A Schur complement for Rydberg atoms with blockade on a graph of five sites and six bonds

The bonds ⟨ij⟩ are 1–2, 1–3, 2–3, 2–4, 3–4, 3–5. Each atom is 0 or 1 (excited, at energy δ), and bonded atoms are never both excited. Each allowed flip has amplitude −g. Enclose the lowest eigenvalue E₀ for
  (a) g = 3 on site 2, 1 on site 5 and 2 elsewhere; δ = −6 on sites 2, 5 and −4 elsewhere
  (b) g = 3; δ = 1
  (c) g = 1; δ = 2

Bounds, including intermediate ones, are rounded outwards (lower ones down, upper ones up). Percentages come from the rounded numbers as printed.

(a) No off-diagonal element is positive, so by Perron–Frobenius some ground state is nonnegative and has every symmetry. Up to the site permutation (1 4), the amplitudes (with their weights) are ψ₁ on 00000 (1), ψ₂ on 10000 (2), ψ₃ on 01000 (1), ψ₄ on 00100 (1), ψ₅ on 00001 (1), ψ₆ on 10010 (1), ψ₇ on 10001 (2), ψ₈ on 01001 (1), ψ₉ on 10011 (1). The weight w counts the configurations that share an amplitude. H is symmetric for the squared norm Σ wψ², and ⟨H⟩ = Σ wψ(Hψ)/Σ wψ². On the amplitudes, H acts as
  (Hψ)₁ = −4ψ₂ − 3ψ₃ − 2ψ₄ − ψ₅
  (Hψ)₂ = −2ψ₁ − 4ψ₂ − 2ψ₆ − ψ₇
  (Hψ)₃ = −3ψ₁ − 6ψ₃ − ψ₈
  (Hψ)₄ = −2ψ₁ − 4ψ₄
  (Hψ)₅ = −ψ₁ − 6ψ₅ − 4ψ₇ − 3ψ₈
  (Hψ)₆ = −4ψ₂ − 8ψ₆ − ψ₉
  (Hψ)₇ = −ψ₂ − 2ψ₅ − 10ψ₇ − 2ψ₉
  (Hψ)₈ = −ψ₃ − 3ψ₅ − 12ψ₈
  (Hψ)₉ = −ψ₆ − 4ψ₇ − 14ψ₉

Single out ψ₉, which has the lowest diagonal entry. Call its index a, and write Hₐₖ for the coefficient of ψₖ in (Hψ)ₐ. The block Q of the other amplitudes has no positive off-diagonal element. So for any positive vector u, it exceeds the diagonal matrix of the ratios dₖ = (Qu)ₖ/uₖ by a sum of squares. Eliminating those amplitudes then proves H ≥ E, if E is below every dₖ and Σₖ HₐₖHₖₐ/(dₖ − E) ≤ Hₐₐ − E. With u = (2, 3, 2, 1, 8, 6, 14, 7) the ratios are −14, −14, −25/2, −8, −127/8, −10, −159/14, −110/7, and E = −15.93 passes:
  1/(−10 + 15.93) + 8/(−159/14 + 15.93) ≤ 1.9181 ≤ −14 + 15.93 = 1.93.

For an upper bound, ψ = (1, 2, 1, 0, 6, 4, 11, 5, 25) has Hψ = (−17, −29, −14, −2, −96, −65, −174, −79, −398) and ⟨H⟩ = (−17 − 116 − 14 − 576 − 260 − 3828 − 395 − 9950)/(1 + 8 + 1 + 36 + 16 + 242 + 25 + 625) = −842/53 ≤ −15.8867. Second-order perturbation theory, Hₐₐ − Σₖ HₐₖHₖₐ/(Hₖₖ − Hₐₐ), gives −14 − 1/6 − 2 ≈ −16.167, provably too low.

Hence −15.93 ≤ E₀ ≤ −15.8867, a gap of 2.3% of the trial energy's depth below the best unsymmetrized configuration (at −14). Numerically (uncertified) E₀ ≈ −15.8895, so the lower bound has 94% of the slack.

(b) Now
  (Hψ)₁ = −6ψ₂ − 3ψ₃ − 3ψ₄ − 3ψ₅
  (Hψ)₂ = −3ψ₁ + ψ₂ − 3ψ₆ − 3ψ₇
  (Hψ)₃ = −3ψ₁ + ψ₃ − 3ψ₈
  (Hψ)₄ = −3ψ₁ + ψ₄
  (Hψ)₅ = −3ψ₁ + ψ₅ − 6ψ₇ − 3ψ₈
  (Hψ)₆ = −6ψ₂ + 2ψ₆ − 3ψ₉
  (Hψ)₇ = −3ψ₂ − 3ψ₅ + 2ψ₇ − 3ψ₉
  (Hψ)₈ = −3ψ₃ − 3ψ₅ + 2ψ₈
  (Hψ)₉ = −3ψ₆ − 6ψ₇ + 3ψ₉

Single out ψ₁. With u = (1, …, 1) the ratios are −5, −2, 1, −8, −7, −7, −4, −6, and E = −10.09 passes:
  18/(−5 + 10.09) + 9/(−2 + 10.09) + 9/(1 + 10.09) + 9/(−8 + 10.09) ≤ 9.7666 ≤ 10.09.

With u = (6, 4, 3, 7, 5, 5, 4, 4) the ratios are −4, −2, 1, −5, −38/5, −41/5, −25/4, −33/4, and E = −8.65 passes:
  18/(−4 + 8.65) + 9/(−2 + 8.65) + 9/(1 + 8.65) + 9/(−5 + 8.65) ≤ 8.6228 ≤ 8.65.

For an upper bound, ψ = (12, 8, 5, 4, 9, 6, 6, 4, 5) has Hψ = (−102, −64, −43, −32, −75, −51, −54, −34, −39) and ⟨H⟩ = (−1224 − 1024 − 215 − 128 − 675 − 306 − 648 − 136 − 195)/(144 + 128 + 25 + 16 + 81 + 36 + 72 + 16 + 25) = −1517/181 ≤ −8.3812. Second-order perturbation theory gives −18 − 9 − 9 − 9 = −45, provably too low.

Hence −8.65 ≤ E₀ ≤ −8.3812, a gap of 3.2% of the trial energy's depth below the best unsymmetrized configuration (at 0). Numerically E₀ ≈ −8.3896, so the lower bound has 97% of the slack.

(c) Now
  (Hψ)₁ = −2ψ₂ − ψ₃ − ψ₄ − ψ₅
  (Hψ)₂ = −ψ₁ + 2ψ₂ − ψ₆ − ψ₇
  (Hψ)₃ = −ψ₁ + 2ψ₃ − ψ₈
  (Hψ)₄ = −ψ₁ + 2ψ₄
  (Hψ)₅ = −ψ₁ + 2ψ₅ − 2ψ₇ − ψ₈
  (Hψ)₆ = −2ψ₂ + 4ψ₆ − ψ₉
  (Hψ)₇ = −ψ₂ − ψ₅ + 4ψ₇ − ψ₉
  (Hψ)₈ = −ψ₃ − ψ₅ + 4ψ₈
  (Hψ)₉ = −ψ₆ − 2ψ₇ + 6ψ₉

Single out ψ₁. With u = (1, …, 1) the ratios are 0, 1, 2, −1, 1, 1, 2, 3, and E = −2.26 passes:
  2/(0 + 2.26) + 1/(1 + 2.26) + 1/(2 + 2.26) + 1/(−1 + 2.26) ≤ 2.2201 ≤ 2.26.

With u = (4, 4, 3, 5, 2, 2, 2, 1) the ratios are 1, 3/2, 2, 4/5, −1/2, −1, −1/2, 0, and E = −1.72 passes:
  2/(1 + 1.72) + 1/(3/2 + 1.72) + 1/(2 + 1.72) + 1/(4/5 + 1.72) ≤ 1.7115 ≤ 1.72.

For an upper bound, ψ = (23, 8, 7, 6, 9, 3, 3, 3, 1) has Hψ = (−38, −13, −12, −11, −14, −5, −6, −4, −3) and ⟨H⟩ = (−874 − 208 − 84 − 66 − 126 − 15 − 36 − 12 − 3)/(529 + 128 + 49 + 36 + 81 + 9 + 18 + 9 + 1) = −356/215 ≤ −1.6558. Second-order perturbation theory gives −1 − 1/2 − 1/2 − 1/2 = −2.5, provably too low.

Hence −1.72 ≤ E₀ ≤ −1.6558, a gap of 3.9% of the trial energy's depth below the best unsymmetrized configuration (at 0). Numerically E₀ ≈ −1.6574, so the lower bound has 98% of the slack.